Carrying a lower bound's operators from one geometry to the next: two C–H σ bonds and one C–S σ bond of methanesulfenic acid

Methanesulfenic acid (CH₄OS, SMILES CSO). Bond lengths in Å: C–S 1.82; C–H5 1.08; C–H6 1.09. We keep 6 electrons in 6 atom-centred combinations of RHF/6-31G orbitals, and freeze the other 28. They are 1 = sp(C→S), 2 = sp(S→C), 3 = sp(C→H5), 4 = s(H5), 5 = sp(C→H6), 6 = s(H6).

Let a_p and b_p remove an up and a down electron from orbital p, and E_pq = a_p†a_q + b_p†b_q. Then H = Σ h_pq E_pq + ½ Σ (pq|rs) (E_pq E_rs − δ_qr E_ps) is defined by these rounded integrals, with h_pq = h_qp and (pq|rs) = (qp|rs) = (rs|pq). Any others are set to zero. That can drop small repulsion integrals. With that and the rounding, this H is only a model of the active space. Energies are in millihartree.
h11 = −2866, h22 = −2033, h33 = −2873, h44 = −2123, h55 = −2868, h66 = −2118, h12 = −366, h13 = −96, h14 = −71, h15 = −96, h16 = −62, h23 = −69, h24 = −27, h25 = −72, h26 = −31, h34 = −393, h35 = −103, h36 = −75, h45 = −74, h46 = −30, h56 = −394
(11|11) = 725, (11|22) = 399, (11|33) = 623, (11|44) = 368, (11|55) = 623, (11|66) = 368, (22|22) = 593, (22|33) = 318, (22|44) = 236, (22|55) = 316, (22|66) = 234, (33|33) = 779, (33|44) = 489, (33|55) = 645, (33|66) = 375, (44|44) = 821, (44|55) = 375, (44|66) = 260, (55|55) = 786, (55|66) = 490, (66|66) = 819
(12|12) = 13, (13|13) = 64, (14|14) = 5, (15|15) = 64, (16|16) = 5, (23|23) = 4, (34|34) = 14, (35|35) = 69, (36|36) = 6, (45|45) = 6, (56|56) = 14
(11|12) = 18, (11|13) = 29, (11|14) = 18, (11|15) = 27, (11|16) = 18, (11|23) = 5, (11|25) = 7, (11|34) = −19, (11|35) = −17, (11|36) = 17, (11|45) = 17, (11|46) = −4, (11|56) = −18, (22|12) = 29, (22|13) = 21, (22|14) = 10, (22|15) = 22, (22|16) = 11, (22|23) = −10, (22|24) = −5, (22|25) = −7, (22|26) = −5, (22|35) = −16, (22|36) = 5, (22|45) = 5, (22|56) = −5, (33|13) = 25, (33|14) = 8, (33|15) = −22, (33|16) = 17, (33|23) = 13, (33|25) = 12, (33|35) = 29, (33|36) = 20, (33|45) = 7, (33|46) = −5, (33|56) = −20, (44|13) = 21, (44|14) = −13, (44|15) = −21, (44|16) = 7, (44|23) = 11, (44|25) = 5, (44|34) = 25, (44|35) = 24, (44|36) = 14, (44|45) = −20, (44|46) = −7, (44|56) = −7, (55|12) = −4, (55|13) = −21, (55|14) = 17, (55|15) = 21, (55|16) = 7, (55|23) = 10, (55|25) = 14, (55|34) = −22, (55|35) = 29, (55|36) = 8, (55|45) = 20, (55|46) = −5, (66|13) = −21, (66|14) = 7, (66|15) = 17, (66|16) = −16, (66|23) = 4, (66|25) = 11, (66|34) = −7, (66|35) = 24, (66|36) = −18, (66|45) = 14, (66|46) = −7, (66|56) = 26
(12|13) = 6, (12|15) = 6, (12|35) = −5, (13|16) = 6, (13|25) = −4, (13|34) = 6, (13|35) = −7, (13|36) = 6, (13|45) = −5, (13|56) = −6, (14|15) = 6, (14|35) = −5, (15|23) = −5, (15|34) = −5, (15|35) = −8, (15|36) = −5, (15|45) = 6, (15|56) = 5, (16|35) = −5, (23|35) = 4, (25|35) = 4, (34|35) = 6, (35|36) = −5, (35|45) = −5, (35|56) = 6

E₀ is the lowest energy of this finite-basis H for 6 electrons with total spin 0. ⟨H⟩ is linear in the moments γ_pq = ⟨E_pq⟩ and Γ(pq|rs) = ⟨E_pq E_rs⟩ − δ_qr γ_ps, the spin-free one- and two-electron reduced density matrices (RDMs). As H is real, we can take the state to be real, with γ_pq = γ_qp and Γ(pq|rs) = Γ(rs|pq) = Γ(qp|sr). Minimizing ⟨H⟩ over all values of the moments that meet a chosen set of necessary conditions is a semidefinite program, and gives a lower bound (the variational 2-RDM method, or bootstrap).

Our operators are the excitations E_pq, the triplet excitations M_pq = √6 b_p†a_q, the singlet pairs S_pq = b_q a_p + b_p a_q, the triplet pairs T_pq = √6 a_q a_p, the hole pairs S† and T†, and c_p = √2 a_p and c†. The square roots only clear fractions. Averaging a state over all directions of its spin leaves γ and Γ unchanged, so we always do so, for trial states too. Then γ and Γ determine the averages of our operators' products.

The N-representability conditions that we impose are:
- Sum rules, two for the number of electrons and one for the total spin: Σ γ_pp = 6, Σ_r Γ(pq|rr) = 5γ_pq and Σ_r Γ(pr|rq) = −γ_pq.
- Box bounds: 0 ≤ γ_pp ≤ 2, 0 ≤ Γ(pp|qq) ≤ 4, and any other γ is within ±1 and Γ within ±2.
- ⟨A†A⟩ ≥ 0 for each single operator A above.
- The square O†O has ⟨O†O⟩ ≥ 0 for every real combination O of the operators in a chosen basis, so that their moment matrix ⟨A†B⟩ is positive semidefinite. It has a block for each type of operator, and the constant 1 counts as type E. Complete blocks give the P (S, T), Q (S†, T†) and G (E, M) conditions.

This H is small enough to diagonalize, so we do that first. To make a trial state, we take the main kets of the exact lowest state, and optimize and round their amplitudes. This trial state, which we don't normalize, gives an upper bound. In its kets, pq creates the singlet pair a_p†b_q† + a_q†b_p†, and pp creates a_p†b_p†.
ψ = 50|12 33 56⟩ + 50|12 34 55⟩ + 49|12 34 56⟩ + 45|12 33 55⟩ + 44|22 34 55⟩ + 43|11 34 56⟩ + 43|22 33 55⟩ + 43|22 33 56⟩ + 42|22 34 56⟩ + 38|11 33 56⟩ + 38|11 34 55⟩ + 37|12 33 66⟩ + 37|12 44 55⟩ + 36|12 34 66⟩ + 36|12 44 56⟩ + 33|11 33 55⟩ + 33|11 44 56⟩ + 32|11 34 66⟩ + 32|11 44 55⟩ + 31|11 33 66⟩ + 30|22 33 66⟩ + 30|22 44 55⟩ + 27|22 34 66⟩ + 27|22 44 56⟩ + 23|11 44 66⟩ + 23|12 44 66⟩ + 16|22 44 66⟩ + 2|11 35 46⟩ + 2|13 24 55⟩ + 2|14 25 36⟩ + 2|15 26 33⟩ + 2|15 26 44⟩ + 2|16 23 45⟩ − 2|16 34 55⟩ + 2|22 35 46⟩ − 2|26 33 55⟩ − 2|26 34 55⟩ − |11 22 34⟩ − |11 22 56⟩ − |11 24 56⟩ − |11 26 34⟩ − |11 35 44⟩ − |11 35 66⟩ − |12 33 44⟩ − |12 35 44⟩ − |12 35 66⟩ − |12 36 44⟩ − |12 45 66⟩ − |12 55 66⟩ + |13 24 66⟩ − |14 33 55⟩ − |14 33 56⟩ − |16 33 55⟩ − |16 44 55⟩ − |22 35 44⟩ − |22 35 66⟩ − |22 36 44⟩ − |24 33 55⟩ − |24 33 56⟩ − |26 44 55⟩
Its energy is U ≈ −10862.669, and its correlation energy, counted from the determinant of its most occupied natural orbitals, is 48. The orbitals hold 1.00, 1.00, 1.13, 0.87, 1.13 and 0.87 electrons. By the gap we mean U minus the lower bound, and by a gain or loss a rise or fall of the lower bound. We also solve with complete blocks beforehand, and use that bound and E₀ to judge our progress and decide when to stop.

We start from 36 operators, and add 27 by a quick search that, after each solve, takes the candidate with the highest estimated gain per operator. That gives this basis:
Complete blocks: S†, T†
Block E: E22, E33, E44, E55
Block M: M16, M23, M25, M36, M45, M46, M56, M65
Block S: all but S13, S16, S23, S26, S36 and S46
The bound is then −10985.6.

At each step we look for single operators or small groups that would rule out the current minimizer, and shortlist them, mainly by cheap estimates that use ψ. We try each candidate by solving again, and keep the one that raises the bound most per operator. Those that we show or work through are picked afterwards: the winner, and a sample that favours large gains and violations. Choices are made before rounding, and ties or very near ties are broken arbitrarily. Gains, losses and computed bounds follow from the rounded gaps, so a very small gain or loss shows as zero. Moments, matrix entries, weights and other diagnostics are each rounded from unrounded values, so they can disagree in the last digits, or show as zero when small. Numbers are computed in floating point unless they are called proved. Proved bounds are rounded outwards, and the windows between them come from the printed numbers, as do percentages. By the minimizer we mean the optimal moments, taken near their analytic centre if they aren't unique.

In tables, O combines the new operators, and perhaps some already in the basis, so that its square has a negative average at the minimizer.

Steps 1 to 21, showing only what we keep:
step | gap | add | O | ⟨O†O⟩ | in ψ | gain
1 | 122.9 | E11, E34 | E34 − 0.8 E11 − 0.8 E33 + 0.7 E44 | −0.60 | 0.31 | 31.4
2 | 91.5 | E12 | E22 − E55 + 0.9 E12 − 0.8 E11 | −0.71 | 0.57 | 11.0
3 | 80.5 | E21 | E22 − 0.6 E11 − 0.6 E21 + 0.5 E12 − 0.4 E55 | −0.15 | 0.095 | 13.9
4 | 66.6 | E64 | E22 − 0.9 E21 + 0.8 E64 | −0.49 | 0.36 | 10.7
5 | 55.9 | E43 | E44 + 0.5 E34 − 0.5 E43 − 0.4 E33 − 0.35 E55 | −0.059 | 0.053 | 6.8
6 | 49.1 | E63 | E64 − 0.9 E63 + 0.6 E22 − 0.5 E55 | −0.44 | 0.26 | 5.7
7 | 43.4 | M55 | M65 + 0.9 M55 + 0.6 M16 + 0.5 M25 − 0.2 M23 | −0.22 | 0.13 | 3.4
8 | 40.0 | S16 | S16 + S22 − 0.8 S12 − 0.8 S25 | −0.36 | 0.036 | 3.0
9 | 37.0 | S13 | S13 − 0.9 S14 + 0.5 S33 − 0.5 S34 | −0.33 | 0.032 | 3.0
10 | 34.0 | E62 | E44 − 0.6 E43 + 0.5 E62 − 0.2 E55 | −0.10 | 0.19 | 2.2
11 | 31.8 | M26 | M25 − M26 − 0.9 M45 + 0.9 M46 | −0.55 | 0.12 | 1.6
12 | 30.2 | M12 | M56 − 0.7 M55 − 0.6 M45 + 0.6 M46 + 0.3 M12 | −0.092 | 0.13 | 1.4
13 | 28.80 | M34 | M56 − 0.7 M55 + 0.2 M34 + 0.1 M12 | −0.037 | 0.038 | 1.46
14 | 27.34 | S36 | S36 + 0.9 S11 − 0.8 S35 − 0.7 S12 | −0.31 | 0.032 | 1.75
15 | 25.59 | M33 | M34 − 0.7 M33 − 0.5 M16 − 0.4 M26 | −0.079 | 0.028 | 1.58
16 | 24.01 | M22 | M12 + 0.8 M22 + 0.8 M46 − 0.7 M45 | −0.18 | 0.048 | 1.23
17 | 22.78 | E24 | E34 − 0.9 E33 + 0.9 E44 − 0.5 E43 + 0.4 E24 − 0.2 E55 | −0.033 | 0.083 | 1.29
18 | 21.49 | M11 | M11 + M22 − 0.9 M56 − 0.7 M65 | −0.13 | 0.028 | 0.99
19 | 20.50 | E13 | E24 + 0.9 E13 − 0.5 E33 + 0.5 E34 | −0.050 | 0.026 | 0.79
20 | 19.71 | E61 | E64 − 0.9 E61 − 0.9 E63 + 0.8 E62 | −0.24 | 0.046 | 0.79
21 | 18.92 | S23 | S13 − S66 − 0.9 S23 + 0.7 S56 | −0.11 | 0.023 | 0.61

The dual solution is a certificate: it writes ⟨H⟩ as the bound plus nonnegative terms, such as weighted squares. A term's slack is its value in ψ, so the slacks add up to the gap and show where the bound, or ψ, falls short. In a tight certificate, an operator's square can therefore have a large weight only if the operator nearly annihilates ψ. A certificate's split into squares isn't unique, so squares that we quote in different places can come from different splits.

Step 22. The gap is 18.31. We try 51 candidates, and show 6.
Slack in each block or other part of the certificate, leaving out any that rounds to zero: single operators 0.2, E 3.7, M 2.3, S 3.9, S† 5.4, T† 2.8.
Terms with most slack, taking at most one from each block: the square of E22 + 0.75 E44 − 0.71 E33 − 0.68 E11 + … with weight 92 has 3.0; the square of S56† + 0.94 S55† + 0.76 S34† + 0.58 S12† + … with weight 31 has 1.6.
The off-diagonal moments that lower the minimizer's energy most, relative to ψ, are Γ(13|66) = 0.10 (0.01 in ψ; coefficient −42 in ⟨H⟩, counting every term with this moment), Γ(15|44) = 0.09 (0.01 in ψ; coefficient −42 in ⟨H⟩), Γ(13|31) = −0.601 (−0.567 in ψ; coefficient 64 in ⟨H⟩) and γ14 = 0.012 (−0.004 in ψ; coefficient −142 in ⟨H⟩).
Gains from some candidates: E14 → 0.51; E51 → 0.44; E52 → 0.37; E54 → 0.46; E56 and E66 → 1.02; M43 → 0.27.
A larger group can help where its members can't. So when progress is slow, we may also add many of a block's operators at once, and repeatedly drop those that the certificate needs least. Of the groups along the way that are small enough for one step (never over 14) and keep over 15% of the gain that the pruning starts with, we take the one that gains most per operator. Blocks that are hardly violated or lack fewer than four operators are left out. A dash means that the operators added gain too little to be worth pruning, or that pruning left no such group.
block | lowest eigenvalue if complete | missing operators | gain from all | group left by pruning | its gain | per operator
E | −0.13 | 22 | 9.84 | 1, E56, E65 | 3.22 | 1.07
M | −0.11 | 21 | 3.87 | M21, M43, M44, M66 | 1.39 | 0.35
T | −0.19 | 15 | 1.60 | T12, T14, T24, T34 | 0.42 | 0.11
We keep the constant, E56 and E65.

Steps 23 and 24, showing only what we keep:
step | gap | add | O | ⟨O†O⟩ | in ψ | gain
23 | 15.09 | E54 | E24 − 0.9 E54 − 0.9 E64 + 0.8 E13 + 0.1 E22 | −0.026 | 0.042 | 0.56
24 | 14.53 | M21, M43 | M33 + M43 + 0.7 M21 + 0.6 M12 | −0.051 | 0.025 | 0.97

With 28 operators added, the gap is 13.56. We stop here to keep the program small. The gap misses our target of 11.63 by a factor of about 1.17, so we loosen our target for the next geometry by that factor. We try removing each operator in turn, and drop M16, M22, M23, M25, M26, M46 and S24, which add little. The gap is then 14.62.

The sum-of-squares certificate for the conditions that we chose, rounded to rational numbers and verified in exact arithmetic, proves E₀ ≥ −10877.30. These are some of its main squares:
weight | operator | slack
349 | E33 + 0.7 E11 + 0.69 E55 − 3.32 + … | 0.6
222 | E44 + 0.52 E22 + 0.49 E34 − 2.17 + … | 0.3
96 | S34† + 0.68 S44† + 0.5 S33† + 0.09 S13† + … | 0.9
80 | S56† + 0.67 S55† + 0.56 S66† + 0.08 S45† + … | 0.9
The operator S34† + 0.9 S44† puts an electron into the bonding combination of sp(C→H5) and s(H5), φ3 + 0.9φ4 (where φ_p is orbital p), which already holds 1.98 electrons. So its square averages to only 0.022 in ψ, against 1.2 for S34† alone.
The operator S56† + 0.9 S66† puts an electron into the bonding combination of sp(C→H6) and s(H6), φ5 + 0.9φ6, which already holds 1.98 electrons. So its square averages to only 0.021 in ψ, against 1.2 for S56† alone.

With the trial state, we have proved −10877.30 ≤ E₀ ≤ −10862.66, a window of 14.64, or 31% of ψ's correlation energy. Our earlier diagonalization gave E₀ ≈ −10864.50, so the lower bound is off by 12.80 and the upper by 1.84.

The next geometry: two C–H σ bonds and one C–S σ bond of methanesulfenic acid with its C–H6 bond stretched to 2.45 Å. We number each geometry's orbitals to match the last as well as we can, by their names, integrals and mean-field density, and carry each operator over by those numbers. H now has these integrals:
h11 = −2649, h22 = −1938, h33 = −2664, h44 = −2013, h55 = −2393, h66 = −1507, h12 = −374, h13 = −140, h14 = −61, h15 = −43, h16 = 4, h23 = −74, h24 = −28, h25 = −13, h26 = 11, h34 = −417, h35 = −40, h36 = 2, h45 = 6, h46 = −1, h56 = −14
(11|11) = 741, (11|22) = 399, (11|33) = 619, (11|44) = 364, (11|55) = 552, (11|66) = 215, (22|22) = 588, (22|33) = 313, (22|44) = 235, (22|55) = 303, (22|66) = 169, (33|33) = 801, (33|44) = 495, (33|55) = 574, (33|66) = 215, (44|44) = 823, (44|55) = 353, (44|66) = 174, (55|55) = 590, (55|66) = 256, (66|66) = 598
(12|12) = 13, (13|13) = 62, (14|14) = 6, (15|15) = 50, (23|23) = 4, (25|25) = 3, (34|34) = 13, (35|35) = 60, (45|45) = 6, (56|56) = 6
(11|12) = 22, (11|13) = 28, (11|14) = 21, (11|15) = 10, (11|23) = 5, (11|24) = −2, (11|25) = 4, (11|26) = −4, (11|34) = −17, (11|35) = −18, (11|36) = 2, (11|45) = 11, (11|46) = −2, (11|56) = −21, (22|12) = 27, (22|13) = 22, (22|14) = 11, (22|15) = 3, (22|23) = −11, (22|24) = −6, (22|25) = −12, (22|26) = −8, (22|34) = −3, (22|35) = −15, (22|45) = 2, (22|56) = −10, (33|12) = −2, (33|13) = 22, (33|14) = 7, (33|15) = −20, (33|23) = 15, (33|25) = 11, (33|26) = −3, (33|34) = 5, (33|35) = 9, (33|46) = −3, (33|56) = −22, (44|12) = 3, (44|13) = 18, (44|14) = −19, (44|15) = −18, (44|23) = 12, (44|24) = −2, (44|25) = 4, (44|26) = −2, (44|34) = 24, (44|36) = 2, (44|45) = −29, (44|46) = −8, (44|56) = −7, (55|12) = 3, (55|13) = −4, (55|14) = 14, (55|15) = 17, (55|23) = 9, (55|25) = 12, (55|34) = −11, (55|35) = 24, (55|45) = 12, (55|56) = −13, (66|12) = 4, (66|13) = −5, (66|14) = 3, (66|15) = 12, (66|25) = 6, (66|26) = 4, (66|35) = 14, (66|45) = 8, (66|56) = −7
(12|13) = 6, (12|15) = 2, (12|35) = −4, (13|14) = −4, (13|15) = −4, (13|23) = −3, (13|25) = −4, (13|34) = 5, (13|35) = −9, (13|45) = −4, (13|56) = −2, (14|15) = 5, (14|34) = −2, (14|35) = −3, (14|45) = 2, (15|16) = −3, (15|23) = −3, (15|26) = 2, (15|34) = −4, (15|35) = 13, (15|36) = −2, (15|45) = 5, (16|35) = −2, (23|35) = 3, (25|35) = 4, (34|45) = −3, (35|36) = −5, (35|56) = 2

As before, we first diagonalize H, solve with complete blocks, and make a trial state:
ψ = 50|12 33 56⟩ + 49|12 34 56⟩ + 45|22 33 56⟩ + 43|22 34 56⟩ + 41|11 34 56⟩ + 37|11 33 56⟩ + 35|12 44 56⟩ + 31|11 44 56⟩ + 27|22 44 56⟩ + 25|12 33 66⟩ + 22|11 33 66⟩ + 22|11 34 66⟩ + 22|12 34 66⟩ + 19|12 34 55⟩ + 19|22 33 66⟩ + 18|22 33 55⟩ + 18|22 34 55⟩ + 17|12 33 55⟩ + 16|22 34 66⟩ + 15|11 44 66⟩ + 14|11 34 55⟩ + 14|12 44 55⟩ + 14|12 44 66⟩ + 12|11 33 55⟩ + 12|22 44 55⟩ + 11|11 44 55⟩ + 9|22 44 66⟩ − 7|11 26 33⟩ − 7|11 26 34⟩ + 6|16 22 33⟩ + 6|16 22 34⟩ − 5|11 26 44⟩ − 4|12 33 46⟩ + 4|16 22 44⟩ − 3|11 33 46⟩ − 3|22 33 46⟩ + 2|11 35 46⟩ + 2|14 25 36⟩ − 2|14 33 56⟩ + 2|15 26 33⟩ + 2|16 23 45⟩ + 2|22 35 46⟩ − 2|24 33 56⟩ − |11 25 34⟩ + |12 36 44⟩ + |25 34 66⟩ − |26 34 55⟩
Its energy is U ≈ −9360.896, and its correlation energy, counted from the determinant of its most occupied natural orbitals, is 104. The orbitals hold 0.99, 1.02, 1.15, 0.86, 0.96 and 1.03 electrons, each rounded separately.

With the same 84 operators, the bound is −9383.23 and the gap is 22.33. This is what removing some of them would lose, for the last H and for this one:
operator | loss before | loss now
E34 | 4.52 | 8.7
S12 | 3.55 | 7.13
S44 | 2.20 | 2.52
S45 | 0.68 | 3.43
T23† | 6.60 | 4.89
T36† | 4.06 | 19.6

If a square averages to −v at the minimizer, forcing it up to zero should raise the bound by about kv²/2, where k is its stiffness. A new operator often gains more than that, since it allows other squares too. One extra solve gives the stiffness of every square: 1/k = gᵀ(∇²Φ)⁻¹g, where g is the gradient of that average with respect to the independent moments, and Φ = −μ Σ log det is the interior-point solver's barrier, summed over the blocks and scalar inequalities, at the central path's point with μ = gap/200.

Step 1. The gap is 22.33. We try 29 candidates, and show 7.
Terms with most slack: the square of E11 + 0.95 E33 + 0.66 E55 − 2.01 + … with weight 114 has 2.1; the square of S34† + 0.91 S33† + 0.61 S13† + 0.52 S11† + … with weight 37 has 1.9.
Off the diagonal, the energy is lowered most by Γ(15|44) = 0.22 (0.05 in ψ; coefficient −36 in ⟨H⟩), γ13 = 0.031 (0.012 in ψ; coefficient −280 in ⟨H⟩), Γ(35|53) = −0.65 (−0.58 in ψ; coefficient 60 in ⟨H⟩) and Γ(15|51) = −0.58 (−0.49 in ψ; coefficient 50 in ⟨H⟩).
add | lowest eigenvector of the enlarged matrix | eigenvalue −v | eigenvector's square in ψ | k | kv²/2 | gain
E14 | 0.7 E14 + 0.5 E55 − 0.4 E13 + 0.2 E24 + … | −0.094 | 0.033 | 230 | 1.0 | 1.61
E23 | 0.6 E23 − 0.5 E55 − 0.4 E24 + 0.3 E13 + … | −0.080 | 0.016 | 280 | 0.90 | 1.70
E31 | 0.7 E55 − 0.5 E22 − 0.2 E31 + 0.2 E33 + … | −0.019 | 0.034 | 920 | 0.17 | 1.15
E51, E52 | 0.6 E51 − 0.5 E44 − 0.4 E52 − 0.3 E64 + … | −0.14 | 0.037 | 45 | 0.44 | 1.57
E53 | 0.6 E53 − 0.4 E54 − 0.3 E22 − 0.3 E61 + … | −0.10 | 0.025 | 84 | 0.42 | 0.93
M66 | 0.5 M34 − 0.4 M11 − 0.4 M33 − 0.3 M66 + … | −0.022 | 0.017 | 2300 | 0.56 | 1.09
S46 | 0.6 S46 − 0.4 S13 + 0.4 S23 − 0.3 S36 + … | −0.058 | 0.024 | 150 | 0.25 | 0.35
We keep E23, which moves an electron from sp(C→H5) to sp(S→C). The operator E23 − 1.2 E24 takes an electron from the antibonding combination of sp(C→H5) and s(H5), φ3 − 1.2φ4, which holds only 0.02 electrons. So its square averages to only 0.027 in ψ, against 0.57 for E23 alone.

With 1 operator added, the gap is 20.63. We stop here, because the gap meets our loosened target of 21.93, though it misses the original one of 18.81. Complete blocks would leave 10.01. We try removing each operator in turn, and drop M36, M45, M56, M65 and S36, which add little. The gap is then 21.59.

The sum-of-squares certificate for the conditions that we chose, rounded to rational numbers and verified in exact arithmetic, proves E₀ ≥ −9382.49. These are some of its main squares:
weight | operator | slack
369 | E44 + 0.52 E33 + 0.32 E55 − 2.3 + … | 0.4
218 | E11 + 0.72 E55 + 0.62 E33 − 2.57 + … | 1.3
178 | E22 + 0.41 E12 − 0.41 E21 − 1.24 + … | 0.6
59 | M33 − 0.74 M34 + 0.52 M43 + 0.15 M11 + … | 1.2
The sum E33 + E44 counts the electrons in sp(C→H5) and s(H5) together, and that number fluctuates much less than its parts: its variance is 0.0020 in ψ, against 0.40 for E44 alone.

With the trial state, we have proved −9382.49 ≤ E₀ ≤ −9360.89, a window of 21.60, or 21% of ψ's correlation energy. Our earlier diagonalization gave E₀ ≈ −9364.69, so the lower bound is off by 17.80 and the upper by 3.80.

Here is a summary, with the gap that each H has if we give it the final basis, or complete blocks:
C–H6 in Å | gap at first | added | dropped | kept | gap then | with the final basis | with complete blocks
1.09 | 122.9 | 28 | 7 | 84 | 14.62 | 21.47 | 6.20
2.45 | 22.33 | 1 | 5 | 80 | 21.59 | 21.59 | 10.01